Li²⁺ in a spherical cavity with a harmonic potential: hypervirial bounds

In atomic units, H = −½∇² − 3/r + 8r² acts in the 3D continuum region r < 0.5, with ψ = 0 at r = 0.5. Use moments of the density to locate E, the lowest level with ℓ = 2, and its force on the wall at r = R = 0.5, meaning −∂E/∂R at fixed potential. Levels are counted within that sector.

Bounds, including intermediate ones, are rounded outwards (lower ones down, upper ones up), and the e at which the search starts is rounded down. Gaps come from the printed numbers.

With r = ½x and e = ½E, u = r × (radial function) obeys −u″ + Qu = eu, where Q = 6/x² − 3/x + x². Let ∫u² dx = 1 and w = u′(1)². For g(0) = 0, the commutator with g∂ + ∂g gives ⟨Dg⟩ = g(1)w, where Dg = ½g‴ + 2(e − Q)g′ − Q′g. So
  g = x: w = 2e + 3⟨1/x⟩ − 4⟨x²⟩
  g = x²: w = 4e⟨x⟩ − 12⟨1/x⟩ + 9 − 6⟨x³⟩
  g = x³: w = 6e⟨x²⟩ − 21 + 15⟨x⟩ − 8⟨x⁴⟩
  g = x⁴: w = 8e⟨x³⟩ − 24⟨x⟩ + 21⟨x²⟩ − 10⟨x⁵⟩
  g = x⁵: w = 10e⟨x⁴⟩ − 18⟨x²⟩ + 27⟨x³⟩ − 12⟨x⁶⟩
  g = x⁶: w = 12e⟨x⁵⟩ + 33⟨x⁴⟩ − 14⟨x⁷⟩
  g = x⁷: w = 14e⟨x⁶⟩ + 33⟨x⁴⟩ + 39⟨x⁵⟩ − 16⟨x⁸⟩
  g = x⁸: w = 16e⟨x⁷⟩ + 84⟨x⁵⟩ + 45⟨x⁶⟩ − 18⟨x⁹⟩
If Dg > 0 inside and g(1) ≤ 0, the two sides have opposite signs, so no level has that e. Dg is linear in e, so checking two energies excludes all between. The windows below are placed knowing the levels, from local-energy bounds.

The term 8r² is at least 0. Removing the wall at r = 0.5 lowers every level, to the Coulomb level n = 2 + 1 = 3, so E ≥ −3²/(2·3²) = −0.5000. The search therefore starts at e = −1.

g = 3x − 7x² + 4x³ has g(1) = 0 and
  x·Dg = e(6x − 28x² + 24x³) + 93 − 147x + 60x² − 12x³ + 42x⁴ − 32x⁵.
At e = −1 that is 93 − 153x + 88x² − 36x³ + 42x⁴ − 32x⁵, whose coefficients of x^j(1 − x)^(5 − j) are 93, 312, 406, 240, 87, 2.
At e = 13 that is 93 − 69x − 304x² + 300x³ + 42x⁴ − 32x⁵, which stays above 2.5 on 0 < x < 1, coming closest near x = 0.75.
This excludes −1 ≤ e ≤ 13.

g = x − 4x³ + 3x⁴ has g(1) = 0 and
  x·Dg = e(2x − 24x³ + 24x⁴) + 3 + 84x − 132x² + 59x³ + 32x⁵ − 30x⁶.
At e = 13 that is 3 + 110x − 132x² − 253x³ + 312x⁴ + 32x⁵ − 30x⁶, which stays above 2.9 on 0 < x < 1, coming closest near x = 0.
At e = 17 that is 3 + 118x − 132x² − 349x³ + 408x⁴ + 32x⁵ − 30x⁶, which stays above 0.92 on 0 < x < 1, coming closest near x = 0.72.
This excludes 13 ≤ e ≤ 17.

g = x − 6x² + 25x³ − 50x⁴ + 43x⁵ − 13x⁶ has g(1) = 0 and
  x·Dg = e(2x − 24x² + 150x³ − 400x⁴ + 430x⁵ − 156x⁶) + 75 − 579x + 1575x² − 1828x³ + 1197x⁴ − 629x⁵ + 500x⁶ − 516x⁷ + 182x⁸.
At e = 17 that is 75 − 545x + 1167x² + 722x³ − 5603x⁴ + 6681x⁵ − 2152x⁶ − 516x⁷ + 182x⁸, which stays above 4.8 on 0 < x < 1, coming closest near x = 0.34.
At e = 22 that is 75 − 535x + 1047x² + 1472x³ − 7603x⁴ + 8831x⁵ − 2932x⁶ − 516x⁷ + 182x⁸, which stays above 0.21 on 0 < x < 1, coming closest near x = 0.69.
This excludes 17 ≤ e ≤ 22.

g = 2x − 32x² + 229x³ − 869x⁴ + 1797x⁵ − 2022x⁶ + 1162x⁷ − 267x⁸ has g(1) = 0 and
  x·Dg = e(4x − 128x² + 1374x³ − 6952x⁴ + 17970x⁵ − 24264x⁶ + 16268x⁷ − 4272x⁸) + 390 − 5097x + 24291x² − 50603x³ + 48711x⁴ − 30212x⁵ + 31580x⁶ − 33579x⁷ + 28308x⁸ − 18592x⁹ + 4806x¹⁰.
At e = 41 that is 390 − 4933x + 19043x² + 5731x³ − 236321x⁴ + 706558x⁵ − 963244x⁶ + 633409x⁷ − 146844x⁸ − 18592x⁹ + 4806x¹⁰, which stays above 2.6 on 0 < x < 1, coming closest near x = 0.76.
At e = 50 that is 390 − 4897x + 17891x² + 18097x³ − 298889x⁴ + 868288x⁵ − 1181620x⁶ + 779821x⁷ − 185292x⁸ − 18592x⁹ + 4806x¹⁰, which stays above 2.4 on 0 < x < 1, coming closest near x = 0.45.
This excludes 41 ≤ e ≤ 50.

Local-energy bounds show that the lowest level is the only one between e = 22 and 41, with the next Δ ≈ 48.2 higher. For each degree of g, linear programs extend chains of excluded windows inwards from those two values until the steps become small, each aimed part of the way to the known level and checked exactly. On what is left, any g with g(1) = 1 puts w between the extremes of Dg.
degree | new windows | e ≥ | e ≤ | gap/Δ | w ≥ | w ≤ | seconds
4 | 0 | 22 | 41 | 0.39 | 46 | 86 | 0.05
6 | 4 | 24 | 41 | 0.35 | 52 | 86 | 0.1
8 | 10 | 27.7 | 29.8 | 0.044 | 58.6 | 62.8 | 0.3
10 | 11 | 28.64 | 28.82 | 0.0037 | 60.54 | 60.91 | 0.4
12 | 12 | 28.704 | 28.716 | 2.5e-4 | 60.676 | 60.698 | 0.5
14 | 13 | 28.71066 | 28.71114 | 1.0e-5 | 60.68851 | 60.68948 | 0.7
The best of these give 57.42132 ≤ E ≤ 57.42228, and the force w/(2R³) = w/0.25 lies between 242.7540 and 242.7580.

The eigenfunction has e ≈ 28.71, ⟨1/x⟩ ≈ 1.660, ⟨x⟩ ≈ 0.6392 and ⟨x²⟩ ≈ 0.4285 (uncertified), so the first relation reads w ≈ 57.42 + 4.98 − 1.71 ≈ 60.7.